Searching for the best lower bound from a fixed number of operators: the out-of-plane π electrons of metaboric acid with its B–O1–H angle at 140°

Metaboric acid (BHO₂, SMILES OB=O, with its heavy atoms numbered from the left), with its B–O1–H angle set to 140°. Bond lengths in Å: B–O3 1.20. We keep 4 electrons in 3 localized RHF/cc-pVDZ orbitals, and freeze the other 18. Filled in the mean field: 1 = p(O1), 2 = π(B–O3). Empty: 3 = π*(B–O3).

Let a_p and b_p remove an up and a down electron from orbital p, and E_pq = a_p†a_q + b_p†b_q. Then H = Σ h_pq E_pq + ½ Σ (pq|rs) (E_pq E_rs − δ_qr E_ps) is defined by these rounded integrals, with h_pq = h_qp and (pq|rs) = (qp|rs) = (rs|pq). Any others are set to zero. That can drop small repulsion integrals, apart from their mean field, which we add to h. With that and the rounding, this H is only a model of the active space. Energies are in millihartree.
h11 = −1783, h22 = −1616, h33 = −1165, h12 = −27, h13 = 46, h23 = 40
(11|11) = 722, (11|22) = 234, (11|33) = 370, (22|22) = 655, (22|33) = 456, (33|33) = 475
(12|12) = 3, (13|13) = 53, (23|23) = 105
(11|12) = −4, (11|13) = −117, (11|23) = 49, (22|12) = −14, (22|13) = 43, (22|23) = −132, (33|12) = 6, (33|13) = 24, (33|23) = 2
(12|13) = 6, (12|23) = 15, (13|23) = −2

E₀ is the lowest energy of this finite-basis H for N↑ = 2 up and N↓ = 2 down electrons. Write u_p = a_p†a_p and d_p = b_p†b_p for the occupations. ⟨H⟩ is linear in the moments, the expectation values of normal-ordered products, which make up the reduced density matrices (RDMs). As H is real, we can take the state to be real, so that a product and its adjoint have the same moment. We also average every state over exchanging up and down, so that ⟨d1⟩ = ⟨u1⟩ and so on. Minimizing ⟨H⟩ over all values of the moments that meet a chosen set of necessary conditions is a semidefinite program, and gives a lower bound (the variational 2-RDM method, or bootstrap).

The N-representability conditions that we impose are:
- Sum rules: ⟨(N↑ − 2)X⟩ = ⟨(N↓ − 2)X⟩ = 0, where X is 1, a_p†a_q or b_p†b_q.
- Box bounds: a product of occupations has a moment between 0 and 1, and any other moment is within ±0.5.
- ⟨A†A⟩ ≥ 0 for each single operator A that is a product of one or two creators or annihilators.
- The square O†O has ⟨O†O⟩ ≥ 0 for every real combination O of the operators in a chosen basis, so that their moment matrix ⟨A†B⟩ is positive semidefinite. It has a block for each way of changing N↑ and N↓, up to exchanging them: a†a (with b†b and 1), a†b, aa, ba, a†a†, a†b†, a and a†. Complete blocks give the P (pair), Q (hole pair) and G (particle–hole) conditions. With only two holes, Q alone would already be exact.

This H is small enough to diagonalize, so we do that first. To make a trial state, we take the main kets of the exact lowest state, and optimize and round their amplitudes. This trial state, which we don't normalize, gives an upper bound. In its kets, pq creates the singlet pair a_p†b_q† + a_q†b_p†, and pp creates a_p†b_p†.
ψ = 100|11 22⟩ − 9|11 33⟩ − 3|22 33⟩ + 2|11 23⟩
Its energy is U ≈ −4502.488, and its correlation energy, counted from its first ket, is 11.5. The orbitals hold 2.00, 1.98 and 0.02 electrons. By the gap we mean U minus the lower bound, and by a gain or loss a rise or fall of the lower bound. We also solve with complete blocks beforehand, and use that bound and E₀ to judge our progress and decide when to stop.

We start with these operators in the basis:
Complete blocks: aa, ba
The bound is then −4732.3.

We may add 6 operators, and want the smallest gap. We first choose them greedily. At each step we look for single operators or small groups that would rule out the current minimizer, and shortlist them, mainly by cheap estimates that use ψ. We try each candidate by solving again, and keep the one that raises the bound most per operator. Those that we show or work through are picked afterwards: the winner, and a sample that favours large gains and violations. Choices are made before rounding, and ties or very near ties are broken arbitrarily. Gains, losses and computed bounds follow from the rounded gaps, so a very small gain or loss shows as zero. Moments, matrix entries, weights and other diagnostics are each rounded from unrounded values, so they can disagree in the last digits, or show as zero when small. Numbers are computed in floating point unless they are called proved. Proved bounds are rounded outwards, and the windows between them come from the printed numbers, as do percentages. By the minimizer we mean the optimal moments, taken near their analytic centre if they aren't unique.

The dual solution is a certificate: it writes ⟨H⟩ as the bound plus nonnegative terms, such as weighted squares. A term's slack is its value in ψ, so the slacks add up to the gap and show where the bound, or ψ, falls short. In a tight certificate, an operator's square can therefore have a large weight only if the operator nearly annihilates ψ. A certificate's split into squares isn't unique, so squares that we quote in different places can come from different splits. If a square averages to −v at the minimizer, forcing it up to zero should raise the bound by about kv²/2, where k is its stiffness. A new operator often gains more than that, since it allows other squares too. One extra solve gives the stiffness of every square: 1/k = gᵀ(∇²Φ)⁻¹g, where g is the gradient of that average with respect to the independent moments, and Φ = −μ Σ log det is the interior-point solver's barrier, summed over the blocks and scalar inequalities, at the central path's point with μ = gap/200.

Step 1. The gap is 229.8. We try 22 candidates, and show 12.
Terms with most slack, taking at most one from each block: the square of b3a2 + b2a3 + 0.83 b3a1 + 0.83 b1a3 + … with weight 86 has 109.
(a) The minimizer has ⟨a1†b1†b2a2⟩ = 0.5 (0.00 in ψ; coefficient 6 in ⟨H⟩, counting every term with this moment), ⟨u1⟩ = 0.94, ⟨u2⟩ = 0.85, ⟨u1d1⟩ = 0.88 and ⟨u2d2⟩ = 0.70. For O = a1†b1† − a2†b2†,
⟨O†O⟩ = [1 − 2⟨u1⟩ + ⟨u1d1⟩] + [1 − 2⟨u2⟩ + ⟨u2d2⟩] − 2⟨a1†b1†b2a2⟩ = 0.00 + 0.00 − 1.00 = −1.00, against less than 0.01 in ψ.
Adding a1†b1† and a2†b2† would give the enlarged matrix the lowest eigenvalue −0.50, whose eigenvector's square has stiffness 250, which suggests a gain of 31. They gain 6.8. The new minimizer satisfies this square mainly by moving ⟨a1†b1†b2a2⟩ from 0.5 to 0.
(b) The minimizer has ⟨d1a2†a3⟩ = −0.31 (0.02 in ψ; coefficient 196 in ⟨H⟩), ⟨u3⟩ = 0.21, ⟨u1d2⟩ = 0.85, ⟨u1d3⟩ = 0.15 and ⟨a2†a3⟩ = −0.12. For O = a1†b2 − 0.9 a1†b3,
⟨O†O⟩ = [⟨u2⟩ − ⟨u1d2⟩] + 0.81[⟨u3⟩ − ⟨u1d3⟩] − 1.8[⟨a2†a3⟩ − ⟨d1a2†a3⟩] = 0.00 + 0.05 − 0.34 = −0.29, against 0.002 in ψ.
Adding a1†b2 and a1†b3 would give eigenvalue −0.16 and stiffness 6200, so we expect 79. They gain 57.8.
(c) The minimizer has ⟨d1a1†a3⟩ = 0.30 (0.00 in ψ; coefficient −468 in ⟨H⟩) and ⟨d2a1†a3⟩ = −0.27 (0.00 in ψ; coefficient 172 in ⟨H⟩). For A = b1†b3, B = u1, C = u2 and D = b2†b3,
⟨A†A⟩ = ⟨u3⟩ − ⟨u1u3⟩ = 0.06
⟨A†B⟩ = ⟨d1a1†a3⟩ = 0.30, ⟨B†B⟩ = ⟨u1⟩ = 0.94
⟨A†C⟩ = ⟨d2a1†a3⟩ = −0.27, ⟨B†C⟩ = ⟨u1u2⟩ = 0.79, ⟨C†C⟩ = ⟨u2⟩ = 0.85
⟨A†D⟩ = −⟨u3a1†a2⟩ = 0.09, ⟨B†D⟩ = ⟨d1a2†a3⟩ = −0.31, ⟨C†D⟩ = ⟨d2a2†a3⟩ = 0.16, ⟨D†D⟩ = ⟨u3⟩ − ⟨u2u3⟩ = 0.15
So O = A − 0.8B + 0.8C − 0.8D has ⟨O†O⟩ = −1.4, against 0.01 in ψ.
Adding u1, u2, b1†b3 and b2†b3 would give eigenvalue −0.47 and stiffness 1800, so we expect 199. They gain 158.3.
Gains from other candidates: u1, u2 and b2†b3 → 43.5; a1†a2 and b2†b1 → 5.6; a1†b2 and a2†b1 → 6.8; a2†b2 and a2†b3 → 43.3; a1†b1† and a1†b3† → 78.6; a1†b1† and a3†b1† → 78.6; a1†b2† and a1†b3† → 57.8; a2†b1† and a3†b1† → 57.8; a2†b2† and a2†b3† → 59.7.
We keep u1, u2, b1†b3 and b2†b3. To see why u2 and u1 go together, note that u2|11 22⟩ = u1|11 22⟩. So this ket of ψ is annihilated by u2 − u1. Its square averages to 0.009 in ψ, against 1.0 for u2 alone. The new certificate has u1 in the square of u1 − 0.91 u2 + 0.71 b2†b3 − 0.68 b1†b3, with weight 233, and its cross terms with u1 supply −318 of the coefficient −468 of ⟨d1a1†a3⟩ in ⟨H⟩.

Step 2. The gap is 71.5. We try 22 candidates, and show 8.
Slack in each block or other part of the certificate, leaving out any that rounds to zero: box bounds 8, single operators 2, a†a 7, ba 55.
Terms with most slack: the square of b3a3 + 0.53 b2a2 − 0.23 b3a2 − 0.23 b2a3 + … with weight 150 has 34.
(a) The minimizer has ⟨d2a1†a2⟩ = 0.44 (0.00 in ψ; coefficient −56 in ⟨H⟩), ⟨d1a1†a2⟩ = −0.23 (0.00 in ψ; coefficient −16 in ⟨H⟩), ⟨u1⟩ = 0.91, ⟨u2⟩ = 0.91 and ⟨u1u2⟩ = 0.83. For O = b2†b1 − 0.7 u2 + 0.6 u1,
⟨O†O⟩ = [⟨u1⟩ − ⟨u1u2⟩] + 0.49⟨u2⟩ + 0.36⟨u1⟩ − 1.4⟨d2a1†a2⟩ + 1.2⟨d1a1†a2⟩ − 0.84⟨u1u2⟩ = 0.08 + 0.45 + 0.33 − 0.62 − 0.28 − 0.70 = −0.74, against 0.022 in ψ.
Adding b2†b1 would give eigenvalue −0.40 and stiffness 270, so we expect 22. It gains 10.6.
(b) For O = b1†b2 − 0.4 u2,
⟨O†O⟩ = [⟨u2⟩ − ⟨u1u2⟩] + 0.16⟨u2⟩ − 0.8⟨d2a1†a2⟩ = 0.080 + 0.146 − 0.352 = −0.126, against 0.16 in ψ.
Adding b1†b2 would give eigenvalue −0.40 and stiffness 280, so we expect 22. It gains 10.6.
(c) The minimizer has ⟨a2†b2†b3a3⟩ = −0.33 (−0.09 in ψ; coefficient 210 in ⟨H⟩), ⟨u3a1†a2⟩ = 0.08 (0.00 in ψ; coefficient 32 in ⟨H⟩), ⟨u2u3⟩ = 0.09 (0.00 in ψ), ⟨u3⟩ = 0.17, ⟨u1u3⟩ = 0.09 and ⟨a1†b2†b3a3⟩ = −0.04. For O = b2†b3 + 0.6 b1†b3 + 0.4 a3†a2,
⟨O†O⟩ = [⟨u3⟩ − ⟨u2u3⟩] + 0.36[⟨u3⟩ − ⟨u1u3⟩] + 0.16[⟨u2⟩ − ⟨u2u3⟩] − 1.2⟨u3a1†a2⟩ + 0.8⟨a2†b2†b3a3⟩ + 0.48⟨a1†b2†b3a3⟩ = 0.080 + 0.029 + 0.131 − 0.096 − 0.264 − 0.019 = −0.139, against 0.10 in ψ.
Adding a3†a2 would give eigenvalue −0.10 and stiffness 1900, so we expect 10. It gains 23.8.
Gains from other candidates: a1†a2 → 13.5; d1 → 16.3; a1†b2 and a2†b1 → 12.0; a1†b1† and a2†b2† → 12.0; a2†b1† and a2†b2† → 11.3.
We keep a3†a2, which moves an electron from π(B–O3) to π*(B–O3). Note that b2†b3|11 33⟩ = a3†a2|11 22⟩. These kets have amplitudes −9 and 100 in ψ, so they cancel in b2†b3 + 0.09 a3†a2. Its square averages to 0.00040 in ψ, against 0.0084 for b2†b3 alone. The new certificate has a3†a2 in the square of b2†b3 + 0.57 u1 − 0.55 u2 + 0.18 a3†a2 + …, with weight 372, and its cross terms with a3†a2 supply 136 of the coefficient 210 of ⟨a2†b2†b3a3⟩ in ⟨H⟩.

Step 3. The gap is 47.7. We try 14 candidates, and show 6.
(a) The minimizer has ⟨a1†b2†b3a2⟩ = −0.15 (0.00 in ψ; coefficient 60 in ⟨H⟩), ⟨u1⟩ = 0.96, ⟨u3⟩ = 0.08, ⟨u1u2⟩ = 0.92 and ⟨u2u3⟩ = 0.04. For O = a2†a1 + b2†b3,
⟨O†O⟩ = [⟨u1⟩ − ⟨u1u2⟩] + [⟨u3⟩ − ⟨u2u3⟩] + 2⟨a1†b2†b3a2⟩ = 0.04 + 0.04 − 0.30 = −0.22, against 0.017 in ψ.
Adding a2†a1 would give eigenvalue −0.14 and stiffness 330, so we expect 3.2. It gains 5.7.
(b) The minimizer has ⟨d2a1†a2⟩ = 0.5 (0.00 in ψ; coefficient −56 in ⟨H⟩), ⟨d1a1†a2⟩ = −0.42 (0.00 in ψ; coefficient −16 in ⟨H⟩) and ⟨u2⟩ = 0.96. For O = b2†b1 + 0.7 u1 − 0.7 u2,
⟨O†O⟩ = [⟨u1⟩ − ⟨u1u2⟩] + 0.49⟨u1⟩ + 0.49⟨u2⟩ + 1.4⟨d1a1†a2⟩ − 1.4⟨d2a1†a2⟩ − 0.98⟨u1u2⟩ = 0.04 + 0.47 + 0.47 − 0.59 − 0.70 − 0.90 = −1.21, against 0.01 in ψ.
Adding b2†b1 would give eigenvalue −0.61 and stiffness 320, so we expect 60, except that a gain can't exceed the gap. It gains 16.7.
Gains from other candidates: u3 → 3.4; d1 → 7.1; b1†b2 → 19.0; d2 → 5.8.
We keep b1†b2, which moves an electron from π(B–O3) to p(O1). Since b1†b2 puts an electron into the nearly full p(O1), it nearly annihilates ψ, and its square averages to only 0.0009 there. The new certificate has b1†b2 in the square of b2†b3 + 0.5 b1†b3 + 0.24 b1†b2 − 0.19 u2 + …, with weight 358, and its cross terms with b1†b2 supply −32 of the coefficient −56 of ⟨d2a1†a2⟩ in ⟨H⟩.

With 6 operators added, the bound is −4531.18 and the gap is 28.69.

Later choices can make earlier ones redundant, so we next try swaps. We take out each of the added operators in turn, try up to 20 likely others in its place, and list the best of them. For up to seven rounds we make the best swap, unless it gains very little. After the first round, a table may show only the best swap and a random sample of the others.

Swap 1. The gap is 28.69.
Terms with most slack: the square of b3a3 + 0.31 b1a1 − 0.21 b3a1 − 0.21 b1a3 + … with weight 127 has 14; the square of b2†b3 − 0.5 u2 + 0.46 u1 + 0.18 b1†b2 + … with weight 418 has 5.
take out | gap without it | put in | gap then
u1 | 212.6 | d1 | 56.4
u2 | 210.7 | d2 | 53.2
a3†a2 | 60.9 | d2 | 37.5
b1†b2 | 47.7 | b2†b1 | 31.0
b1†b3 | 164.5 | b3†b1 | 87.5
b2†b3 | 171.3 | b3†b2 | 111.6
These swaps would gain very little, if anything, so we stop.

A greedy search favours the blocks that it has already opened. So for each block that lacks more than 3 operators at the start, we also try filling it first, and using the others only once it stops gaining. In both stages we undo any last steps that gain little per operator. These are the operators picked, with the gap after each:
Block a†a first: we end with the same operators as the greedy search.
Block a†b first: a1†b2 and a1†b3 → 172.0; a1†b1 → 67.3; a2†b1 → 45.5; a2†b3 → 30.0; a2†b2 → 17.63.
Block a†b† first: a1†b1† and a1†b3† → 151.2; a1†b2† → 33.6; a2†b2† → 23.53; a3†b3† → 9.20; a2†b1† → 4.80.
We also try a beam search, with a tighter shortlist. It extends each basis by only its most promising candidates, and keeps the best four such bases of each size, counting those with equal gaps as one. It picks these, with the gap after each: a1†b1† and a1†b3† → 151.2; a1†b2† → 33.6; a2†b2† → 23.53; a3†b3† → 9.20; a2†b1† → 4.80.

We can also work downwards, by completing blocks and then repeatedly dropping the new operators that the certificate needs least, until few enough are left:
blocks completed | new operators | gap with them all | left after pruning | gap
a†a | 19 | 2.977 | 1, u2, a3†a1, a3†a2, b1†b3, b2†b3 | 75.9
a†b | 9 | 2.652 | a1†b2, a1†b3, a2†b3, a3†b1, a3†b2, a3†b3 | 105.5
a†b† | 9 | 0.092 | a1†b1†, a2†b2†, a2†b3†, a3†b1†, a3†b2†, a3†b3† | 21.87
all | 46 | 0.092 | a1†b1†, a2†b2†, a2†b3†, a3†b1†, a3†b2†, a3†b3† | 21.87

The best choice that we kept is a1†b1†, a1†b2†, a1†b3†, a2†b1†, a2†b2† and a3†b3†, with a gap of 4.80 against the greedy 28.69. It has 0 operators in common with the greedy choice.

Completing every block, which gives all of P, Q and G, would leave a gap of 0.092. Adding the T1 and T2 conditions as well, ⟨O†O + OO†⟩ ≥ 0 for every cubic O, would leave 0.092.

For a proof in whole numbers, we take the conditions that we chose, and leave out operators or split blocks wherever that loses little. We then search for whole numbers near their sum-of-squares certificate for 4⟨H⟩, by lattice reduction and simulated annealing, having found nothing good enough for 2⟨H⟩. Each Gram matrix Z below is given by its lower triangle. It is positive semidefinite, since in Gaussian elimination every pivot is positive, and so Σ Z_AB ⟨A†B⟩ ≥ 0.

a3a2: 533
a3a1: −299 182
a2a1: 22 −13 1
Pivots: 533, 14, 0.06

b2a3: 1191
b3a2: 420 1092
b3a3: 626 482 561
b1a3: −228 195 −27 262
b3a1: −211 0 −83 212 226
b2a1: 3 59 16 13 0 4
b1a2: 61 0 24 −23 −17 −1 4
b2a2: 25 11 33 0 −1 0 1 3
b1a1: 36 12 29 −10 −10 0 2 2 2
Pivots: 1191, 944, 160, 136, 19, 0.33, 0.14, 0.05, 0.010

a2†b2†: 3498
a1†b1†: 10 3379
a1†b2†: −57 −706 2345
a1†b3†: 121 −1257 1507 1679
a2†b1†: −332 396 13 52 893
a3†b3†: 387 183 −37 −39 −19 53
Pivots: 3498, 3379, 2197, 500, 760, 0.05

Single squares, with |O|² = O†O: 960|a2†b3†|²
Sum rules: (N↑ − 2)(−2612 + 963 u1 + 726 a1†a2 + 492 a1†a3 + 884 u2 + 714 a2†a3 + 1391 u3 − 493 d1 + 552 b1†b2 + 682 b1†b3 − 881 d2 − 2184 b2†b3 + 1286 d3)
Subtract the averages of all these from 4⟨H⟩. For example, these coefficients of 4⟨H⟩ split as follows:
⟨a2†a3⟩: 640 = −3014 (a†b†) + 3654 (sum rules)
⟨u1a2†a3⟩: 688 = −26 (aa) + 714 (sum rules)
⟨d1a2†a3⟩: 784 = −46 (ba) + 3014 (a†b†) − 2184 (sum rules)
⟨a1†b1†b2a2⟩: 24 = 4 (ba) + 20 (a†b†)
⟨a1†b1†b3a3⟩: 424 = 58 (ba) + 366 (a†b†)
⟨d2a2†a3⟩: −2112 = 72 (ba) − 2184 (sum rules)
⟨a2†b3†b2a3⟩: 840 = 840 (ba)
⟨a2†b2†b3a3⟩: 840 = 66 (ba) + 774 (a†b†)
Every moment cancels, and the remainder is −18031.
So E₀ ≥ −18031/4. The computed bound was −4507.29, so this shorter proof gives up 0.46.

With the trial state, we have proved −4507.75 ≤ E₀ ≤ −4502.48, a window of 5.27, or 46% of ψ's correlation energy. Our earlier diagonalization gave E₀ ≈ −4502.58, so the lower bound is off by 5.17 and the upper by 0.10.